Ground-state bootstrap of coupled anharmonic modes

On the whole of ℝ³, with ħ = 1, H = ½(p_x² + p_y² + p_z²) + V and
  V = 2x² + 0.25x⁴ + 0.5y² + 0.25y⁴ + z² + 0.1z⁴ + 0.5xyz + 0.25xz.
Bound the ground energy E₀ on both sides.

Bounds, including derived ones, are rounded outwards (lower ones down, upper ones up). Widths, growth factors and percentages come from the printed numbers, and keep two significant digits.

The ground state is invariant under (x, z) → (−x, −z). The partial derivatives of V are
  V_x = x³ + 0.5yz + 4x + 0.25z
  V_y = y³ + 0.5xz + y
  V_z = 0.4z³ + 0.5xy + 0.25x + 2z
Stationarity, ⟨[H, O]⟩ = 0, gives
  O = xp_x: ⟨p_x²⟩ = ⟨x⁴⟩ + 0.5⟨xyz⟩ + 4⟨x²⟩ + 0.25⟨xz⟩
  O = yp_y: ⟨p_y²⟩ = ⟨y⁴⟩ + 0.5⟨xyz⟩ + ⟨y²⟩
  O = zp_z: ⟨p_z²⟩ = 0.4⟨z⁴⟩ + 0.5⟨xyz⟩ + 0.25⟨xz⟩ + 2⟨z²⟩
  O = p_y: ⟨y³⟩ + 0.5⟨xz⟩ + ⟨y⟩ = 0
  O = xp_z − zp_x: −⟨x³z⟩ + 0.4⟨xz³⟩ + 0.5⟨x²y⟩ − 0.5⟨yz²⟩ + 0.25⟨x²⟩ − 2⟨xz⟩ − 0.25⟨z²⟩ = 0
So E₀ = ⟨ε⟩, with ε = 0.75x⁴ + 0.75y⁴ + 0.3z⁴ + 1.25xyz + 4x² + 0.5xz + y² + 2z².

Every state has ⟨O†O⟩ ≥ 0, and the ground state also has ⟨O†[H, O]⟩ ≥ 0, as O cannot lower its energy. For O = ∂_x + W, with a polynomial W, these are ⟨P⟩ ≥ 0 and ⟨N⟩ ≥ 0, where
  P = xV_x + W² − W_x, N = ½V_xx − 2WV_x + 0.5|∇W|², and likewise in the other variables.

From below:
  O = ∂_x + 2x + 0.07z + 0.01xy + 0.1yz: P₁ = x⁴ + 0.0001x²y² + 0.002xy²z + 0.01y²z² + 0.04x²y + 0.9014xyz + 0.014yz² + 8x² + 0.53xz + 0.0049z² − 0.01y − 2
  O = ∂_y + 0.01 + 1.2y − 0.02x² + 0.1xz − 0.01z²: P₂ = 0.0004x⁴ − 0.004x³z + 0.0104x²z² − 0.002xz³ + y⁴ + 0.0001z⁴ − 0.048x²y + 0.74xyz − 0.024yz² − 0.0004x² + 0.002xz + 2.44y² − 0.0002z² + 0.024y − 1.1999
  O = ∂_z + 0.07x + 1.4z + 0.1xy + 0.01yz: P₃ = 0.01x²y² + 0.002xy²z + 0.0001y²z² + 0.4z⁴ + 0.014x²y + 0.7814xyz + 0.028yz² + 0.0049x² + 0.446xz + 3.96z² − 0.01y − 1.4
  ε − 0.5P₁ − 0.5P₂ − 0.5P₃ = 0.2498x⁴ + 0.002x³z − 0.00505x²y² − 0.0052x²z² − 0.002xy²z + 0.001xz³ + 0.25y⁴ − 0.00505y²z² + 0.09995z⁴ − 0.003x²y + 0.0386xyz − 0.009yz² − 0.00225x² + 0.011xz − 0.22y² + 0.01765z² − 0.002y + 2.29995
This equals 2.244 + vᵀGv, where the positive pivots of G's Gaussian elimination show that it is a sum of squares:
  v = (z², y², xz, x², y, 1), G = [0.09995, −0.002525, 0.0005, −0.114, −0.0045, 0.008825; −0.002525, 0.25, −0.001, −0.002525, 0, −0.112; 0.0005, −0.001, 0.2228, 0.001, 0.0193, 0.0055; −0.114, −0.002525, 0.001, 0.2498, −0.0015, −0.001125; −0.0045, 0, 0.0193, −0.0015, 0.004, −0.001; 0.008825, −0.112, 0.0055, −0.001125, −0.001, 0.05595], pivots ≈ 0.10, 0.25, 0.22, 0.12, 0.0017, 0.0044
Hence E₀ ≥ 2.244.

From above:
  O = ∂_x + 2.2x: N₄ = −4.4x⁴ − 2.2xyz − 16.1x² − 1.1xz + 4.42
  O = ∂_y + 1.7y: N₅ = −3.4y⁴ − 1.7xyz − 1.9y² + 1.945
  O = ∂_z + 1.6z: N₆ = −1.28z⁴ − 1.6xyz − 0.8xz − 5.8z² + 2.28
  −ε − 0.25N₄ − 0.33N₅ − 0.35N₆ + 0.02V_y = 0.35x⁴ + 0.372y⁴ + 0.148z⁴ + 0.421xyz + 0.02y³ + 0.025x² + 0.065xz − 0.373y² + 0.03z² + 0.02y − 2.54485
This equals −2.69 + Σ vᵀGv:
  v = (z², y², xz, x², y, 1), G = [0.148, −0.0456, 0, −0.148, 0, 0.015; −0.0456, 0.372, 0, 0, 0.01, −0.215; 0, 0, 0.296, 0, 0.1256, 0.0325; −0.148, 0, 0, 0.35, 0, −0.02945; 0, 0.01, 0.1256, 0, 0.057, 0.01; 0.015, −0.215, 0.0325, −0.02945, 0.01, 0.14515], pivots ≈ 0.15, 0.36, 0.30, 0.20, 0.0034, 0.0061
  v = (yz, x), G = [0.0912, 0.0849; 0.0849, 0.0839], pivots ≈ 0.091, 0.0049
Hence E₀ ≤ 2.69.

Give weight 1 to x, y and z and weight 2 to each momentum. Both conditions, for all O up to a total weight, and stationarity, for products of two such O, form a semidefinite program in the moments. Its least and greatest ⟨H⟩ bound E₀, and its duals are checked exactly. The width between the bounds is relative to the zero-point energy, E₀ − min V ≈ 2.40.

constraints | free moments | lower | upper | width | seconds
⟨V⟩ with position moments only | 18 | −0.0001 | none | — | 0.03
weight 2, without ⟨O†[H, O]⟩ ≥ 0 | 16 | 2.28 | none | — | 0.04
weight 2 (13 operators) | 24 | 2.28 | 2.61 | 0.14 | 0.05
weight 3 (32 operators) | 68 | 2.40155 | 2.4082 | 0.0028 | 0.3
weight 4 (71 operators) | 135 | 2.4019416 | 2.401987 | 1.9×10⁻⁵ | 4
weight 5 (140 operators) | 274 | 2.40194269 | 2.40194272 | 1.3×10⁻⁸ | 70

Trial states give E₀ ≤ 2.4046 (Hartree product) and E₀ ≤ 2.40194270 (24 oscillator states a variable). The bootstrap's upper bound passes the first at weight 4.

With constraints left out at weight 3, each bound's distance from the opposite end of the best interval, [2.40194269, 2.40194270], grows by the factor in brackets:

restriction | lower | upper
momenta appear in no product | 2.4000 (×4.9) | 2.59 (×30)
no O above weight 2 mixes three variables | 2.40154 (×1.0) | 2.4082 (×1.0)
⟨O†[H, O]⟩ ≥ 0 only to weight 2, stationarity kept | 2.28 (×310) | 2.61 (×33)
no O of weight 3 acts on y | 2.332 (×180) | 2.53 (×20)
no O of weight 3 acts on z | 2.379 (×58) | 2.440 (×6.1)

The same constraints bound other means. The further columns are uncertified.

mean of | certified at weight 3 | a loose optimum at weight 2, without ⟨O†[H, O]⟩ ≥ 0 | Hartree product state
y | [−0.0005, 0.0058] | 0.0026 | 0 within 10⁻⁴
x² | [0.23158, 0.23215] | 0.24 | 0.23
y² | [0.3500, 0.3569] | 0.42 | 0.35
z² | [0.32489, 0.32587] | 0.34 | 0.32
x²y² | [0.0811, 0.0860] | 0.10 | 0.082
y²z² | [0.1138, 0.1211] | 0.14 | 0.12
xz | [−0.01055, −0.00999] | −0.012 | 0 within 10⁻⁴
x⁴ | [0.1577, 0.1611] | 0.059 | 0.16
p_x² | [1.0807, 1.0822] | 1.03 | 1.08

The variance of z is at least 0.324, so the dipole sum rule makes its polarizability at least 4 × 0.324² ≥ 0.419. A Gaussian with variances 0.23, 0.35 and 0.32 gives E₀ ≤ 2.40852, above the best upper bound by 0.27% of the zero-point energy. The harmonic approximation min V + ½Σω, with min V ≈ 0 and ω ≈ 1, 1.40, 2.01, gives 2.205, which is provably too low.